Heat-bath dynamics of the paths of a 3-state Markov chain

A doubly infinite sequence of the letters a, b, c is a stationary Markov chain, whose transition matrix is [[4,1,1], [4,1,1], [1,2,3]]/6. At rate 1 each site is redrawn given all the others. Bound the generator's gap Δ in equilibrium.

All bounds are rounded outwards (lower ones down, upper ones up). The percentage width comes from the printed bounds, as does the percentage after “at least”, which is rounded down.

Minus the generator is H = Σhᵢ, with projectors hᵢ = 1 − (conditional average over site i). In each context, with a dot for that site, the odds of a:b:c are
16:4:1 in a·a b·a
4:1:2 in a·b b·b
4:1:3 in a·c b·c
4:8:3 in c·a
1:2:6 in c·b
1:2:9 in c·c

Path coupling gives Δ ≥ κ if a one-site difference between two copies always heals faster, by κ, than it spreads. The difference heals at rate 1, and spreads at the total variation by which it shifts a neighbour's law. When the site beyond is a, b, c, that is:
difference | left | right | worst total
a/b | 5/21, 5/21, 7/15 | 0, 0, 0 | 7/15
a/c | 55/168, 55/168, 11/20 | 52/105, 29/63, 5/12 | 439/420
b/c | 5/56, 5/56, 1/12 | 52/105, 29/63, 5/12 | 491/840
So κ = 1 − 439/420 = −19/420, which fails.

On 2 free sites (in parentheses) between fixed ones, the slowest blocks of H are
c(aa,ab,ac,ba,bb,bc,ca,cb,cc)b: [[1464,−180,−360,−672,0,0,−252,0,0], [−720,2200,−360,0,−280,0,0,−840,0], [−720,−180,2055,0,0,−210,0,0,−945], [−336,0,0,1128,−180,−360,−252,0,0], [0,−140,0,−720,2060,−360,0,−840,0], [0,0,−105,−720,−180,1950,0,0,−945], [−336,0,0,−672,0,0,2128,−280,−840], [0,−140,0,0,−280,0,−140,1400,−840], [0,0,−105,0,0,−210,−140,−280,735]]/1260, characteristic polynomial x(x − 1)²(x − 2)⁴(945x² − 1890x + 712), eigenvalues 0, 0.503, 1 (×2), 1.50, 2 (×4)

A short certificate, checked exactly, is M = {h₁,h₂} + ΣᵢΣ_P aᵢ(P) Pᵢ ≥ 0, where h = ΣP, with one projector P for each context:
context | a₁, a₂ | 1 − Σa
a·a | 0.25, 0.55 | 0.2
a·b | 0.27, 0.53 | 0.2
a·c, b·c | 0.33, 0.47 | 0.2
b·a | 0.2, 0.6 | 0.2
b·b | 0.3, 0.5 | 0.2
c·a | 0.6, 0.2 | 0.2
c·b | 0.64, 0.16 | 0.2
c·c | 0.7, 0.1 | 0.2
The anticommutators have total weight 1 at distance 1, as in H², and farther terms commute and have products ≥ 0. So the translates of M add up to at most H² − 0.2H, and Δ ≥ 0.2.

The transfer matrix on a, b, c is [[4,1,1], [4,1,1], [1,2,3]]/6. From x(3x − 1)(x − 1) = 0 its top eigenvalue is 1, with left vector (13, 5, 6) and right (1, 1, 1). So P(aa) = 13/36, P(ab) = 13/144, P(ac) = 13/144, P(ba) = 5/36, P(bb) = 5/144, P(bc) = 5/144, P(ca) = 1/24, P(cb) = 1/12, P(cc) = 1/8.

Upper bounds. A test function Σₓe^(ikx)uₓ gives Δ ≤ f/S, its Dirichlet form over its variance, per site. Below, [w] is 1 where the string w occurs and 0 elsewhere. For u = [a] − [c] at k = 0, f sums probability × rate × |change|² over one direction of each move that contributes: a(b→a)a 13/216 × 16/21 × 1; a(b→a)b 13/864 × 4/7 × 1; a(b→a)c 13/864 × 1/2 × 1; a(c→a)a 13/864 × 16/21 × 4; a(c→a)b 13/432 × 4/7 × 4; a(c→a)c 13/288 × 1/2 × 4; a(c→b)a 13/864 × 4/21 × 1; a(c→b)b 13/432 × 1/7 × 1; a(c→b)c 13/288 × 1/8 × 1; b(b→a)a 5/216 × 16/21 × 1; b(b→a)b 5/864 × 4/7 × 1; b(b→a)c 5/864 × 1/2 × 1; b(c→a)a 5/864 × 16/21 × 4; b(c→a)b 5/432 × 4/7 × 4; b(c→a)c 5/288 × 1/2 × 4; b(c→b)a 5/864 × 4/21 × 1; b(c→b)b 5/432 × 1/7 × 1; b(c→b)c 5/288 × 1/8 × 1; c(b→a)a 1/18 × 4/15 × 1; c(b→a)b 1/72 × 1/9 × 1; c(b→a)c 1/72 × 1/12 × 1; c(c→a)a 1/48 × 4/15 × 4; c(c→a)b 1/24 × 1/9 × 4; c(c→a)c 1/16 × 1/12 × 4; c(c→b)a 1/48 × 8/15 × 1; c(c→b)b 1/24 × 2/9 × 1; c(c→b)c 1/16 × 1/6 × 1. S is the Fourier sum of the covariances at all distances. The best few distinct bounds from each length of string, with k the best multiple of π/2 or π/3 for each u:
u | mean | covariance at distance 0, 1, … | k | S | f | Δ ≤
[a] | 13/24 | 143/576, 13/192, 13/576 | 0 | 65/144 | 0.190 | 0.421
[c] | 1/4 | 3/16, 1/16, 1/48 | 0 | 3/8 | 0.135 | 0.360
[a] − [c] | 7/24 | 407/576, 155/576, 155/1728 | 0 | 109/72 | 0.497 | 0.329
[b] − [c] | −1/24 | 263/576, 23/576, 23/1728 | 0 | 83/144 | 0.3837 | 0.666
[aa] | 13/36 | 299/1296, 143/1296, 13/432 | 0 | 13/24 | 1651/5040 | 127/210
[cc] | 1/8 | 7/64, 3/64, 1/64 | 0 | 1/4 | 761/5760 | 0.529
[aaa] | 13/54 | 533/2916, 299/2916, 143/2916 | 0 | 767/1458 | 0.403 | 0.767
[ccc] | 1/16 | 15/256, 7/256, 3/256 | 0 | 19/128 | 0.1051 | 0.709
Optimizing u on 2, 3, 4, 5 sites (6, 18, 54, 162 parameters, 0.2 s) gives Δ ≤ 0.3221, 0.3206, 0.3204, 0.3204 at k = 0.

Lower bounds. Let εₘ be the least nonzero level of m consecutive terms with the worst fixed boundary. Terms more than 1 apart commute, so their products are ≥ 0, and ‖h‖ ≤ 1. Squaring the block and adding its translates, as Knabe did, then gives Δ ≥ (mεₘ − 1)/(m − 1). Gosset and Mozgunov's weights j(m + 1 − j) on the terms give (35/32)(ε₅ − 1/7) at m = 5. More flexibly, a semidefinite program makes Σᵢⱼhᵢhⱼ/(m − |i − j|) − γΣhᵢ/m + Y⊗1 − 1⊗Y ≥ 0 on the block, where Y acts on the excited states of m − 1 terms, within each class of strings that they connect. Over all translates Y cancels and only distant products are missing, so H² ≥ γH and Δ ≥ γ.
m | largest matrix | εₘ ≥ | that boundary | Knabe | Gosset–Mozgunov | unknowns in Y | γ | seconds
2 | 9 | 0.5034 | c…b | 0.0068 | 0.0068 | 27 | 0.292 | 0.04
3 | 27 | 0.4064 | c…b | 0.1096 | 0.147 | 324 | 0.3140 | 0.1
4 | 81 | 0.3685 | c…b | 0.158 | 0.200 | 3159 | 0.3189 | 7
5 | 243 | 0.3506 | c…b | 0.188 | 0.227 | – | not run | 0.2

What mattered at m = 3. Each version of that inequality is limited by a worst block state (uncertified), whose products at distance 0, 1, … add up to about the best γ, in units of its energy. With Y = 0 it has 29, 50, 21% of its energy on successive terms, whereas Y forces equal shares.
version | % of its energy in the leading contexts | products by distance | γ
Y = 0 | c·c: 23, c·b: 17, c·a: 16, a·b: 12, the rest: 32 | 1.000, −0.891, 0.001 | 0.110
no products beyond distance 1 | a·c: 23, c·c: 17, b·c: 15, c·a: 11, the rest: 34 | 1.000, −0.704 | 0.296
full | a·c: 25, c·c: 12, a·b: 11, b·c: 11, the rest: 41 | 1.000, −0.692, 0.006 | 0.3140

So 0.3189 ≤ Δ ≤ 0.3204, a width of 0.47% of the upper bound. The level ε₅ exceeds Δ by at least 9.4%.